Sum-rule bounds on the frontier π polarizability of benzamide

Benzamide, C₇H₇NO, has the SMILES NC(=O)c1ccccc1, whose order numbers its heavy atoms. It is held planar, with these (y, z) in Å: N1 (−0.93, −2.65), C2 (0.25, −1.95), O3 (1.33, −2.54), C4 (0.16, −0.45), C5 (−1.03, 0.28), C6 (−1.01, 1.68), C7 (0.21, 2.36), C8 (1.41, 1.64), C9 (1.38, 0.24), H on N1 (−0.87, −3.66), H on N1 (−1.84, −2.22). The other hydrogens lie on the outer bisectors, with C–H = 1.09 Å. Ĥ is the Coulomb Hamiltonian of 8 of its 10 valence π electrons (56 electrons in all are frozen) in 8 orbitals: π₂² π₃² π₄² π₅² of Hartree–Fock (RHF) in 6-31G, and the 4 virtual π combinations closest to the STO-3G space. Its rounded integrals define a finite-basis problem, not the continuum one. Energies are in Eh, with totals counted from E(RHF) = −398.332 Eh. The Fock levels are π₂ −0.506, π₃ −0.407 (59% on N1), π₄ −0.352, π₅ −0.345 (32% each on C6 and C9), π₆ 0.167 (21% on C7), π₇ 0.220, π₈ 0.308 (37% on C2) and π₉ 0.458 (21% on C4). Percentages are uncertified weights of orbitals on atoms and, below, of vectors in excitations i → a of the RHF determinant (only the largest are listed).

ψ is the lowest of 1764 ¹A′ states (in Cs). An excited state n, at ω above it, has strength s = |⟨n|Z|ψ⟩|², where Z sums the electrons' coordinates. Bound α_zz = 2Σs/ω, and likewise α_yy, in atomic units, from the sums m_k = Σsωᵏ, which are expectation values in ψ, and a sharp floor under ω. Bounds are rounded outwards. Widths are taken from the printed bounds; other table entries, intermediate steps and diagnostics use unrounded values.

Z takes ψ into 1763 excited ¹A′ states, as 38% π₄ → π₆, 25% π₅ → π₇ and 14% π₅ → π₆. The lowest (35% π₅ → π₆) has ω ≥ Δ = 0.234. Both ψ and Δ come from an untimed diagonalization, and are then verified. The sums are m₀ = 6.12305, m₁ = 2.45178, m₂ = 1.03369 and m₃ = 0.482176. Putting every ω at Δ gives Unsöld's α_zz ≤ 2m₀/Δ = 12.246/0.234 ≈ 52.4. The mean is a₁ = m₁/m₀ = 0.40042, so by convexity α_zz ≥ 12.246/0.40042 ≈ 30.5. With the variance b₁² = m₂/m₀ − a₁² ≈ 0.00849, the worst case is a 2×2 matrix with elements a₁, b₁ and a* that has one level at Δ. That needs a* = 0.234 + 0.00849/(0.40042 − 0.234) ≈ 0.2850, so α_zz ≤ 12.246/(0.40042 − 0.00849/0.2850) ≈ 33.1. From m₃ the true element is a₂ ≈ 0.9136, and 12.246/(0.40042 − 0.00849/0.9136) ≈ 31.30 is a lower bound again. In general the sums through m_2k fix k Lanczos steps, and α_zz = 2m₀/(a₁ − b₁²/(a₂ − b₂²/…)). As the derivatives of 1/ω alternate in sign, this is too low when cut off after a_k (Gauss), and too high when closed by the a* that puts a pole at Δ (Radau):
k | a_k | b_k | a* | α_zz ≥ | ≤ | width/middle
1 | 0.4004 | 0.09211 | 0.2850 | 30.5 | 33.1 | 8.2%
2 | 0.9136 | 0.3503 | 0.4292 | 31.30 | 31.66 | 1.1%
3 | 1.142 | 0.5814 | 0.7082 | 31.408 | 31.499 | 0.29%
4 | 1.486 | 0.6578 | 0.7904 | 31.438 | 31.465 | 0.086%
5 | 1.740 | 0.7574 | 0.8379 | 31.4460 | 31.4542 | 0.026%

The 5 steps take 16 ms. At k = 2, Gauss puts the rounded strengths 5.943 at 0.384 and 0.180 at 0.930, and Radau 0.414 at 0.234, 5.628 at 0.402 and 0.081 at 1.107. The uncertified spectrum's main lines are 1.63 at 0.343 (57% π₄ → π₆), 0.385 at 0.369 (20% π₂ → π₆) and 3.14 at 0.402 (62% π₅ → π₇). Radau's pole at Δ gives 11% of its bound, but the real level only 0.26% of α_zz. The upper side has 59% of the unrounded slack. The oscillator strengths sum to 2m₁ = 4.90, against 8 active electrons.

Y takes ψ into 1763 excited ¹A′ states, as 21% π₄ → π₇, 14% π₃ → π₆ and 13% π₃ → π₈. The lowest (35% π₅ → π₆) has ω ≥ Δ = 0.234. Here m₀ = 6.489, so α_yy ≤ 12.98/0.234 ≈ 55.5, and then:
k | a_k | b_k | a* | α_yy ≥ | ≤ | width/middle
1 | 0.4484 | 0.08618 | 0.2686 | 28.9 | 30.9 | 6.7%
2 | 0.8383 | 0.3018 | 0.3938 | 29.52 | 29.76 | 0.81%
3 | 0.8663 | 0.4072 | 0.5849 | 29.611 | 29.663 | 0.18%

By each table's last row, the difference α_zz − α_yy lies in [1.7830, 1.8432], and its sign is settled at k = 2. At a frequency ν < 0.234, 2/ω becomes 1/(ω − ν) + 1/(ω + ν). At k = 5, the ν² coefficient of α_zz lies in [217.0, 218.5], and α_zz(ν) in:
ν | k = 1 | k = 2 | k = 5
0.07 | [31.5, 34.8] | [32.37, 32.88] | [32.548, 32.566]
0.14 | [34.8, 42.1] | [36.0, 37.5] | [36.397, 36.490]
0.21 | [42.1, 89.6] | [44.4, 56.8] | [45.4, 47.1]